Using the spin of an open shell in a 2-RDM bound: 6 electrons in 6 orbitals of triplet cyanoacetylene

Triplet cyanoacetylene (C₃HN, SMILES C#CC#N, with its heavy atoms numbered from the left). It lies in the xy plane. Bond lengths in Å: C1–C2 1.28; C2–C3 1.32; C3–N 1.18. We keep 6 electrons in 6 delocalized ROHF/6-31G orbitals of the triplet, named by their main parts, and freeze the other 20. Filled in the mean field: 1 = π(C3–N), 2 = πz(C1–C2). Half filled: 3 = sp(C1) + [sp(C2) + p(N)], 4 = sp(C1) − [sp(C2) + p(N)]. Empty: 5 = πz*(C1–C2), 6 = π*(C2–C3–N).

H = Σ h_pq E_pq + ½ Σ (pq|rs)(E_pq E_rs − δ_qr E_ps), where E_pq = a_p†a_q + b_p†b_q, and a and b annihilate up and down electrons. Our bounds are for this finite model, defined by these rounded integrals, with h_pq = h_qp, (pq|rs) = (qp|rs) = (rs|pq) and all others zero. Repulsion integrals under 6 were replaced by their mean field. All energies are in millihartree.
h11 = −1954, h22 = −2166, h33 = −2079, h44 = −1867, h55 = −1861, h66 = −1535, h13 = 146, h14 = −131, h16 = 85, h25 = 112, h34 = 66, h36 = 104, h46 = −92
(11|11) = 475, (11|22) = 240, (11|33) = 241, (11|44) = 269, (11|55) = 240, (11|66) = 482, (22|22) = 458, (22|33) = 405, (22|44) = 376, (22|55) = 469, (22|66) = 267, (33|33) = 445, (33|44) = 406, (33|55) = 429, (33|66) = 267, (44|44) = 400, (44|55) = 399, (44|66) = 296, (55|55) = 504, (55|66) = 269, (66|66) = 514
(13|13) = 35, (14|14) = 43, (16|16) = 124, (23|23) = 18, (24|24) = 16, (25|25) = 138, (34|34) = 132, (35|35) = 19, (36|36) = 35, (45|45) = 25, (46|46) = 59
(11|13) = 47, (11|14) = −27, (11|16) = −16, (11|25) = −54, (11|34) = −77, (11|36) = 21, (11|46) = −60, (22|13) = −53, (22|14) = 46, (22|16) = −17, (22|25) = −16, (22|34) = 10, (22|36) = −45, (22|46) = 65, (33|13) = −48, (33|14) = 32, (33|25) = 22, (33|34) = 54, (33|36) = −31, (33|46) = 63, (44|13) = −40, (44|14) = 35, (44|25) = −8, (44|34) = 13, (44|36) = −31, (44|46) = 58, (55|13) = −54, (55|14) = 45, (55|16) = −15, (55|34) = 28, (55|36) = −43, (55|46) = 71, (66|13) = 39, (66|14) = −18, (66|16) = −20, (66|25) = −63, (66|34) = −84, (66|36) = 14, (66|46) = −51
(13|14) = −35, (13|16) = 23, (13|25) = 8, (13|36) = 29, (13|46) = −42, (14|16) = −43, (14|25) = −24, (14|34) = −14, (14|36) = −35, (14|46) = 40, (16|34) = −12, (16|36) = 28, (16|46) = −20, (23|35) = 6, (23|45) = 18, (24|35) = 16, (25|34) = 100, (25|36) = 28, (25|46) = −9, (34|36) = 23, (35|45) = 7, (36|46) = −38, (45|56) = 7

How cheaply can we narrow the window on the energy E of the lowest triplet, and how much comes from its spin alone? The variational 2-RDM (two-electron reduced density matrix) lower bound, or bootstrap, is a semidefinite program. Its unknowns are the one- and two-body moments (expectation values), and it minimizes ⟨H⟩ under conditions that the true state meets. The moments that it finds, the minimizer, need not be those of any state. They can be taken real, and averaged over spin rotations and the changes of orbitals' signs that leave H unchanged. For an open shell, averaging over rotations makes the program smaller but the bound weaker. We start with the sum rules ⟨N⟩ = 6, ⟨E_pq N⟩ = 6⟨E_pq⟩ and ⟨S²⟩ = 2, and with ⟨O†O⟩ ≥ 0 for every O that removes two electrons (the P condition), adds two (Q) or moves one (G). Our plan from the start is to take the state with Sz = S in place of the average over rotations. In the first step we compare that with some cheap conditions, and then we set a target for the gap. At each later step we try further conditions, going on to larger ones, up to a limit, if none gains much. We shortlist them by their results, and from that list keep the cheapest that meets the target, or else the cheapest that gains at least half as much as the best.

For orbital 1, say, α1 = a1†a1, β1 = b1†b1, α1′ = 1 − α1, n1 = E11, m1 = 2 − n1, q1 = n1 − 1, S1 is its spin, and s1 and d1 project on single and double occupation. A configuration lists the number of electrons in each orbital. The upper bound comes from a trial state, here the lowest triplet eigenvector, at −7618.053. Its main configurations, with their weights rounded down, are 221100 87.2%, 201120 2.8%, 122001 1.9%, 121101 1.8%, 212010 1.5%, 021102 1.4%. Numbers are computed in floating point unless they are called proved. Proved bounds are rounded outwards. Unproved energies and gains can be off by 1 in their last digit, as we round them so that they add up. Working uses the printed numbers, an expectation value given without working uses the unrounded moments, and a 0 may be a small number rounded.

Step 1. P, Q and G give −7641.972, which leaves a gap of 23.919. We show a few of the moments, rounded, in units of 10⁻³. We mostly pick ones that differ a lot from the trial state's, or that a test below depends on.
moment | meaning | trial state | minimizer
d5 | πz*(C1–C2) doubly occupied | 31 | 53
q3 | excess electrons in orbital 3 | 35 | 270
s3 | orbital 3 singly occupied | 946 | 695
S2·S3 | spin correlation of πz(C1–C2) and orbital 3 | −1 | 21
S2·S4 | spin correlation of πz(C1–C2) and orbital 4 | 0 | 40
S3·S5 | spin correlation of orbital 3 and πz*(C1–C2) | 0 | 34
E52E43 | electrons from πz(C1–C2) to πz*(C1–C2) and from orbital 3 to orbital 4 | −11 | −145
Against the trial state, the minimizer changes the terms of H that move no electrons by +28.73. Among the others, it saves most on moving two electrons from πz(C1–C2) and orbital 3 to orbital 4 and πz*(C1–C2) (−25.78), then a pair from orbital 3 to orbital 4 (−12.42), then a pair from πz(C1–C2) to πz*(C1–C2) (−11.51).

In this step we search separately for inequalities that involve the total spin, and reserve up to two numbered tests for them, even if other kinds of test promise more. To find the other numbered tests, we scan thousands of simple inequalities at the minimizer, and pick a few that it breaks, favouring short ones with a large estimated gain.

(1) Let T = S2 + S5, the spin of πz(C1–C2) and πz*(C1–C2), and R = S − T. They must couple to spin 1, so T·S = ½(S² + T² − R²) is 0 if T² = 0, and otherwise has these ranges: T² = ¾, −½ to 1; T² = 2, −1 to 2. So 4 T² − 3 T·S ≥ 0.
⟨T²⟩ = ⟨¾ s2 + ¾ s5 + 2 S2·S5⟩ = ¾(76) + ¾(45) + 2(0) ≈ 91
⟨T·R⟩ = ⟨S1·S2 + S2·S3 + S2·S4 + S2·S6 + S1·S5 + S3·S5 + S4·S5 + S5·S6⟩ = 19 + 21 + 40 + 19 + 17 + 34 + 22 + 17 = 189
With T·S = T² + T·R, ⟨4 T² − 3 T·S⟩ = ⟨T² − 3 T·R⟩ = 91 − 3(189) = −476, which is impossible. The trial state gives 44.

(2) While πz(C1–C2) holds one electron, the other orbitals have spin ½ or 3/2, to make 1 in all. Then S2·S = ½(S² + S2² − (S − S2)²) is 1 or −½. So S2·S ≤ s2.
⟨S2·S⟩ = ⟨¾ s2 + S1·S2 + S2·S3 + S2·S4 + S2·S5 + S2·S6⟩ = ¾(76) + 19 + 21 + 40 + 0 + 19 = 156
⟨s2 − S2·S⟩ = 76 − 156 = −80, which is impossible. The trial state gives 3.2.

(3) The spin of orbital 3 can couple to πz*(C1–C2) only while that holds one electron, and S3·S5 is −¾ in a singlet and ¼ in a triplet. So S3·S5 ≤ ¼ s5.
⟨¼ s5 − S3·S5⟩ = ¼(45) − 34 = −22.75, which is impossible. The trial state gives 5.6. Mixing in 22.75/28.35 ≈ 80% of the trial state would repair it, so alone it can close at most that much of the gap.

Erdahl's T1 condition is ⟨O†O + OO†⟩ ≥ 0 for any sum O of products of three annihilators. The three-body terms cancel. T2 is like T1, but for products of a creator followed by two annihilators. Braces limit O to some orbitals. Three sets in braces give the orbitals for each of O's three factors. Doublet or quartet limits O to that spin. We can ask that a few orbitals have a positive reduced density matrix, with only the electron numbers and spins that the other orbitals can complete. Its higher moments are new unknowns, shared with any other condition on those orbitals.
A condition's cost is its number of Lagrange multipliers: one for an equation or inequality, and r(r + 1)/2 for each spin block with r rows, which makes 2034 for P, Q and G. Its least eigenvalue is that of its matrix at the current minimizer, in the moments' units, with a row for each distinct product of operators. Its gain is the rise in the bound when we add it and solve again. A density matrix has a row for each allowed state. Higher moments are chosen to make the least eigenvalue as large as possible, even where kept conditions share them.
Instead of averaging over rotations, we can take the member |ψ⟩ of the multiplet with Sz = S. Its up and down moments are then separate unknowns, the sum rules say that N↑ − 4, N↓ − 2 and S₊ = Σ a_p†b_p annihilate it, and each block has one change in Sz instead of one spin.
To search for good orbitals for a type of condition, we estimate the gains of many choices, solve with up to three of the most promising, and list the best. Other candidates may just take the orbitals of a numbered test. In all we solve with 16 conditions, and list 11.
condition | cost | least eigenvalue | gain
(3) alone | 1 | – | 1.741
(1) alone | 1 | – | 9.128
(2) alone | 1 | – | 4.113
(2) for every choice of orbitals | 6 | – | 9.697
density matrix of {3,5} | 15 | −12 | 1.741
(1) for every choice of orbitals | 15 | – | 10.311
doublet T2 on {3,4}†{2,5}{2,5} | 36 | −35 | 5.132
T2 on {3,4}†{2,5}{2,5} | 39 | −35 | 5.132
T1 on {2,3,4,5} | 220 | −33 | 8.584
quartet T2 on {1,3,4,6} | 300 | −0.48 | 0.004
P, Q and G for Sz = S | 5772 | – | 21.515
Taking Sz = S gains most in this table, but we put a low cap on the others' cost. Adding all of T1 instead would gain 17.726 at a cost of 2695. As planned, we take Sz = S from now on, and the gap falls to 2.404. We set a target of 0.15.

Step 2. The unit is now 10⁻⁴.
moment | meaning | trial state | minimizer
s3 | orbital 3 singly occupied | 9463 | 9291
m2n5 | holes in πz(C1–C2) times electrons in πz*(C1–C2) | 1468 | 1576
α3 − β3 | spin density of orbital 3 | 9377 | 9230
α4 − β4 | spin density of orbital 4 | 9329 | 9194
E52E43 | electrons from πz(C1–C2) to πz*(C1–C2) and from orbital 3 to orbital 4 | −107 | −210

(4) X = α5 + β5 − α2′ takes integer values, so X(X − 1) ≥ 0.
⟨½X(X − 1)⟩ = ⟨α2′ − α2′α5 − α2′β5 + α5β5⟩ = 336 − 336 − 313 + 310 = −3, which is impossible. The trial state gives 0.1.

Spin-resolved P, Q and G count only the part of O|ψ⟩ whose spin equals its Sz = M ≥ 0. With O′ = [S₊, O] and O″ = [S₊, O′], its squared norm is ⟨O†O⟩ − ⟨O′†O′⟩/(2M + 2) + ⟨O″†O″⟩/(2(2M + 2)(2M + 3)).
We solve with 14 conditions, and list 9.
condition | cost | least eigenvalue | gain
(4) for every choice of orbitals | 30 | – | 0.008
T1 on {1,4,6} | 92 | −14 | 0.078
T2 on {1,2} | 116 | 73 | 0.000
density matrix of {3,4,6} | 205 | – | 0.244
T2 on {1,3,4,6}†{2,5}{2,5} | 440 | −54 | 0.325
T1 on {1,3,4,6} | 620 | −37 | 0.745
spin-resolved P | 906 | −41 | 0.086
spin-resolved Q | 906 | −30 | 0.113
spin-resolved G | 3960 | −140 | 0.380
We keep T1 on {1,3,4,6}, and the gap falls to 1.659.

Step 3.
moment | meaning | trial state | minimizer
m2n6 | holes in πz(C1–C2) times electrons in π*(C2–C3–N) | 75 | 227
α3 − β3 | spin density of orbital 3 | 9377 | 9276
α4 − β4 | spin density of orbital 4 | 9329 | 9237
E32E54 | electrons from πz(C1–C2) to orbital 3 and from orbital 4 to πz*(C1–C2) | −1339 | −1592
E52E43 | electrons from πz(C1–C2) to πz*(C1–C2) and from orbital 3 to orbital 4 | −107 | −191

(5) This tests the amplitude for moving two electrons from πz(C1–C2) and orbital 4 to orbital 3 and πz*(C1–C2) with the T2 operators u = b2†a2a5, v = b3†a2a4, w = b1†a2a3 and x = b4†a2a3, writing (u,v) for ⟨u†v + vu†⟩.
(u,u) = ⟨α2β2′α5 + α2′β2α5′⟩ = ⟨α2′ − α2′β2′ − α2′α5 + β2′α5⟩ = 337 − 317 − 337 + 539 = 222
(v,v) = ⟨α2β3′α4 + α2′β3α4′⟩ = ⟨α4 + α2′β3 − α2′α4 − β3α4⟩ = 9464 + 32 − 273 − 136 = 9087
(w,w) = ⟨β1′α2α3 + β1α2′α3′⟩ = ⟨α2′ − β1′α2′ + β1′α3 − α2′α3⟩ = 337 − 81 + 662 − 320 = 598
(x,x) = ⟨α2α3β4′ + α2′α3′β4⟩ = ⟨α3 − α2′α3 + α2′β4 − α3β4⟩ = 9856 − 320 + 44 − 129 = 9451
(u,v) = ⟨−a5†b3†b2a4⟩ = 1392
(u,w) = ⟨−a5†b1†b2a3⟩ = 1
(u,x) = ⟨−a5†b4†b2a3⟩ = 619
(v,w) = ⟨−a3†b3†b1a4⟩ = 28
(v,x) = ⟨−a4†b4†b3a3⟩ = 205
(w,x) = ⟨b4†b1α2′ − b4†b1α3⟩ = 36 − 645 = −609
For O = 14u − 2v − w − x, (O,O) = 196(222) + 4(9087) + 598 + 9451 − 56(1392) − 28(1) − 28(619) + 4(28) + 4(205) + 2(−609) = −5689, which is impossible. The trial state gives 2678. So alone it can close at most 5689/8367 ≈ 68% of the gap.

We solve with 15 conditions, and list 10.
condition | cost | least eigenvalue | gain
(5) alone | 1 | – | 0.165
(5) with any coefficients | 10 | −29 | 0.176
T2 on {1,2} | 116 | 38 | 0.000
T1 on {2,5}{2,5}{3,4} | 116 | −35 | 0.312
density matrix of {2,4,5} | 205 | – | 0.171
T2 on {3,4,6}†{2,5}{2,5} | 252 | −36 | 0.158
T1 on {2,3,4,5} | 620 | −35 | 0.402
spin-resolved P | 906 | −34 | 0.067
spin-resolved Q | 906 | −36 | 0.069
spin-resolved G | 3960 | −148 | 0.180
We keep T1 on {2,5}{2,5}{3,4}, and the gap falls to 1.347.

Step 4.
moment | meaning | trial state | minimizer
m2n6 | holes in πz(C1–C2) times electrons in π*(C2–C3–N) | 75 | 216
n5n6 | electrons in πz*(C1–C2) times electrons in π*(C2–C3–N) | 75 | 210
α3 − β3 | spin density of orbital 3 | 9377 | 9291
α4 − β4 | spin density of orbital 4 | 9329 | 9246
E52E43 | electrons from πz(C1–C2) to πz*(C1–C2) and from orbital 3 to orbital 4 | −107 | −179
Against the trial state, the minimizer changes the terms of H that move no electrons by +3.46. Among the others, it saves most on moving two electrons from πz(C1–C2) and orbital 3 to orbital 4 and πz*(C1–C2) (−1.58), then two electrons from π(C3–N) and orbital 4 to orbital 3 and π*(C2–C3–N) (−1.27), then two electrons from πz(C1–C2) and orbital 3 to πz*(C1–C2) and π*(C2–C3–N) (−0.87).

T2′ extends T2 by letting each of its two squares add its own single annihilators, on any of the same orbitals, to O.
We solve with 21 conditions, and list 12. From a long list like this one we also drop some at random, but never the best of all.
condition | cost | least eigenvalue | gain
T1 on {2,3,5} | 92 | −2.6 | 0.006
T1 on {2,5}{3,4}{3,4} | 116 | −6.8 | 0.059
T2 on {1,2} | 116 | 42 | 0.000
T2 on {3,4,6}†{2}{2,5} | 168 | −19 | 0.011
density matrix of {2,4,5} | 205 | – | 0.053
T2 on {1,3,4,6}†{2,5}{2,5} | 440 | −42 | 0.093
T1 on {2,3,4,5} | 620 | −7.1 | 0.090
spin-resolved Q | 906 | −18 | 0.013
spin-resolved P | 906 | −14 | 0.016
T2′ on {1,3,4,6}†{2,5}{2,5} | 1076 | −42 | 0.095
T1 on {2,3,4,5,6} | 2660 | −41 | 0.381
spin-resolved G | 3960 | −49 | 0.077
We keep T1 on {2,3,4,5,6}, and the gap falls to 0.966.

Step 5.
moment | meaning | trial state | minimizer
m1m2 | holes in π(C3–N) times holes in πz(C1–C2) | 84 | 161
m1n5 | holes in π(C3–N) times electrons in πz*(C1–C2) | 84 | 162
α3 − β3 | spin density of orbital 3 | 9377 | 9319
α4 − β4 | spin density of orbital 4 | 9329 | 9276
E42E53 | electrons from πz(C1–C2) to orbital 4 and from orbital 3 to πz*(C1–C2) | −790 | −853

We solve with 14 conditions, and list 11.
condition | cost | least eigenvalue | gain
T1 on {1,2,5,6} | 620 | −12 | 0.009
spin-resolved Q | 906 | −5.0 | 0.005
spin-resolved P | 906 | −5.4 | 0.003
T2′ on {1,3,4,6}†{2,5}{2,5} | 1076 | −17 | 0.037
T2 on {2,5}†{3,4}{1,3,4,6} | 1300 | −24 | 0.097
T1 on {2,5}{3,4}{1,3,4,6} | 1300 | −25 | 0.240
spin-resolved G | 3960 | −32 | 0.050
T2 on {1,3,4,6}†{2,5}{1,4,6} | 5856 | −26 | 0.097
all of T1 | 8610 | −31 | 0.513
T2′ on {1,3,4,6}†{1,3,6}{1,3,4,6} | 9156 | −7.4 | 0.136
T2′ on {1,3,4,6} | 9912 | −8.1 | 0.152
We keep all of T1, and the gap falls to 0.453.

Step 6.
moment | meaning | trial state | minimizer
q3 | excess electrons in orbital 3 | 347 | 376
s3 | orbital 3 singly occupied | 9463 | 9432
α3 − β3 | spin density of orbital 3 | 9377 | 9343
α4 − β4 | spin density of orbital 4 | 9329 | 9299
E42E53 | electrons from πz(C1–C2) to orbital 4 and from orbital 3 to πz*(C1–C2) | −790 | −818

We solve with 11 conditions, and list 10.
condition | cost | least eigenvalue | gain
density matrix of {1,2,3} | 205 | – | 0.000
spin-resolved P | 906 | 0 | 0.000
spin-resolved Q | 906 | −0.04 | 0.000
T1 on {2,5}{3,4}{1,3,4,6} | 1300 | 0.04 | 0.000
spin-resolved G | 3960 | −24 | 0.018
T2 on {1,3,4,6} | 8432 | −0.86 | 0.007
T2′ on {1,3,4,6} | 9912 | −1.4 | 0.027
T2 on {1,3,4,5,6}†{1,3,4}{1,3,4,5,6} | 24720 | −1.6 | 0.010
T2 on {2,3,4,5,6} | 33350 | −2.0 | 0.030
T2 on {1,2,3,4,5,6}†{2,3,4,5,6}{2,3,4,5,6} | 47970 | −8.3 | 0.113
The last addition has cut the gain of T1 on {2,5}{3,4}{1,3,4,6} from 0.240 to 0.000. We keep T2 on {1,2,3,4,5,6}†{2,3,4,5,6}{2,3,4,5,6}, and the gap falls to 0.340.

We stop here, at our limit of six steps.

The bound falls short of the target. All three spin-resolved conditions, in place of our additions, would leave 1.981. Leaving out each addition in turn would lose 0.000, 0.000, 0.000, 0.162 and 0.113. For comparison, P, Q and G for Sz = S would leave 0.453 with all of T1 at a cost of 8610, or 0.067 with all of T2′ at a cost of 109632.

For the conditions that we kept, the Lagrange multipliers write H as a constant plus terms with nonnegative expectation values (a sum-of-squares certificate, too long to print). Rounding them and the trial state, checking in exact arithmetic and rounding the result outwards proves −7618.394 ≤ E ≤ −7618.052.
Evaluating the certificate in the trial state shows where the remaining gap is, rounded so as to add up: 0.007 in P, 0.013 in Q, 0.133 in G, 0.086 in all of T1 and 0.101 in T2 on {1,2,3,4,5,6}†{2,3,4,5,6}{2,3,4,5,6}. The other conditions have under 0.001 each.